Weighted clusters for the mixed-spin (1/2, 1) Heisenberg model on the two-sublattice CdSO₄ net, J = (1, 1)

Spins 1/2 (A sites) and 1 (B sites) sit on the infinite CdSO₄ net (layers of parallel chains, stacked crosswise). Its 3D cell has four sites (A1, A2, B1, B2), and B2(−1,1,0) is B2 shifted by (−1,1,0) cells. Each cell's eight bonds form two symmetry classes:
class 1, J₁ = 1: A1–B2, A1–B2(−1,1,0), A2–B1, A2–B1(−1,−1,0) (making chains)
class 2, J₂ = 1: A1–B1, A1–B1(0,0,1), A2–B2(−1,0,0), A2–B2(−1,0,−1) (making chains)
H = Σ J Sᵢ·Sⱼ counts each bond once, with ħ = 1. Bound the ground-state energy per site, e.

Bounds are rounded outwards (lower ones down, upper ones up), and a tiny safety margin can shift even round values. Gaps and percentages come from the printed numbers.

Let c₁, c₂ be the means of ⟨S·S⟩ over each class. Then e = c₁ + c₂. Adding angular momenta shows 2c₁ + 2c₂ ≥ −5/2 on a four-arm star (A1, B1, B2, B1(0,0,1), B2(−1,1,0)). Multiplying by 0.5 gives e ≥ −1.2500.

Any state bounds e from above. These repeat a unit along the given cell vectors, perhaps with commuting or disjoint gates on top, so that interval arithmetic can evaluate them on the infinite lattice.
optimized unit | repeated by | e ≤
four unentangled spins | (1,0,0) (0,1,0) (0,0,1) | −1 + 10⁻⁶
four spins with 8 commuting gates exp(−iθSᶻSᶻ), one a bond, in local axes | (1,0,0) (0,1,0) (0,0,1) | −1.1799
one 12-site cluster | (1,0,0) (0,2,−1) (0,1,1) | −1.1062
one 12-site and one 4-site cluster joined by four 3-site and two 2-site gates | (1,1,0) (1,−1,0) (0,0,2) | −1.1635

For Anderson's cluster bound, spread one cell's total couplings, 4 for c₁ and 4 for c₂, over the matching terms in a cluster, to make an operator W. Averaged over its symmetry copies, ⟨W⟩ = 4e in the ground state, so e ≥ λ/4 for its lowest eigenvalue λ. The weights can be tuned, and other terms added with weights that cancel over equivalent places, since neither changes that average. These are six of 47 clusters tried with tuned weights, each the best trade-off of bound and simplicity in its size range, except V, picked as a weaker contrast:
I, A1 with three of its four neighbours: A1, B2(−1,1,0), B1, B1(0,0,1)
II, A1 with its four neighbours: A1, B1, B1(0,0,1), B2, B2(−1,1,0)
III, a hexagon with two of its twelve neighbours: A1, B1, A2, B2(−1,0,0), A2(0,0,1), B1(0,0,1), B2, B2(−1,1,0)
IV, a hexagon with four of its twelve neighbours: A1, B1, A2, B2(−1,0,0), A2(0,0,1), B1(0,0,1), B2, B2(−1,1,0), A1(0,0,1), A1(0,0,−1)
V, B1 with its four neighbours and six further sites: B1, A1, A1(0,0,−1), A2, A2(1,1,0), B1(0,0,1), B1(0,0,−1), A2(0,0,1), A2(0,0,−1), A2(1,1,1), A2(1,1,−1)
VI, a class-2 bond with its six neighbours and four further sites: A1, B1, A1(0,0,−1), B1(0,0,1), A2, A2(1,1,0), B2, B2(−1,1,0), B2(−1,0,0), B2(0,1,0), A2(0,0,1), A2(1,1,1)

The table has certified lower bounds on e, with the number of free weights in brackets. The gap is from a row's best bound to the best trial state's energy, relative to that energy's magnitude, 1.1799.
cluster | sites | bonds by class | equal weights | tuned weights | added pair terms | added four-site terms | gap | seconds
I | 4 | 1+2 | −1.3828 | none free | none free | none free | 17% | <0.1
II | 5 | 2+2 | −1.2501 | none free | none free | none free | 5.9% | <0.1
III | 8 | 4+4 | −1.3456 | −1.2497 (2) | −1.2440 (4) | none free | 5.4% | 0.3
IV | 10 | 4+6 | −1.4075 | −1.2496 (3) | −1.2436 (8) | −1.2436 (12) | 5.4% | 1
V | 11 | 6+4 | −1.4973 | −1.4719 (2) | −1.4325 (6) | −1.4308 (30) | 21% | 2
VI | 12 | 6+7 | −1.3723 | −1.2488 (6) | −1.2407 (20) | not run | 5.2% | 11
On VI, tuned weights close 64% of the gap from −1.3723 and added pair terms 4.2%. The 10 sites of IV beat the 11 of V by 0.1872.

Number the sites of II from 1 to 5. Equal weights put 2 for c₁ on 1–4, 1–5; 2 for c₂ on 1–2, 1–3. For total Sᶻ = 3/2, 5/2, 7/2, 9/2, W's lowest levels are −5.0000, −5.0000, −5.0000, 4.0000, and no other sector goes below the least of them. Interval Cholesky factorization proves W ≥ −5.0001, so e ≥ −1.2501.

The best lower bound is the table's entry for VI with added pair terms, whose certificate isn't printed. So −1.2407 ≤ e ≤ −1.1799, which is 0.1799 to 0.2407 below the unentangled state's −1. Quantum Monte Carlo on 1536 sites at temperature 1/20 gives an uncertified −1.1955 ± 0.0002, 74% of the way from the lower bound to the upper.
uncertified mean | optimum of cluster VI | best trial state | difference × coefficient in e
c₁ | −0.6278 | −0.5900 | 0.0378
c₂ | −0.6129 | −0.5900 | 0.0229
The last column adds up to 0.0607, which differs from cluster VI's gap of 0.0608 owing to rounding.

Retuning cluster IV, without added terms, at other values of J₂ gives these bounds, beside its uncertified means:
J₂ | e ≥ | c₁ | c₂
0.25 | −0.8410 | −0.73 | −0.43
0.5 | −0.9597 | −0.70 | −0.52
0.75 | −1.0981 | −0.66 | −0.58
1.25 | −1.4095 | −0.59 | −0.65
1.5 | −1.5750 | −0.57 | −0.67
2 | −1.9170 | −0.53 | −0.69
Used as a trial state at another J₂, the original ground state has energy e + (c₂)(J₂ − 1), which can't be below that row's bound. Since e ≤ −1.1799, J₂ = 2 gives c₂ ≥ (−1.9170 + 1.1799)/1 ≥ −0.738 and J₂ = 0.25 gives c₂ ≤ (−0.8410 + 1.1799)/(−0.75) ≤ −0.451.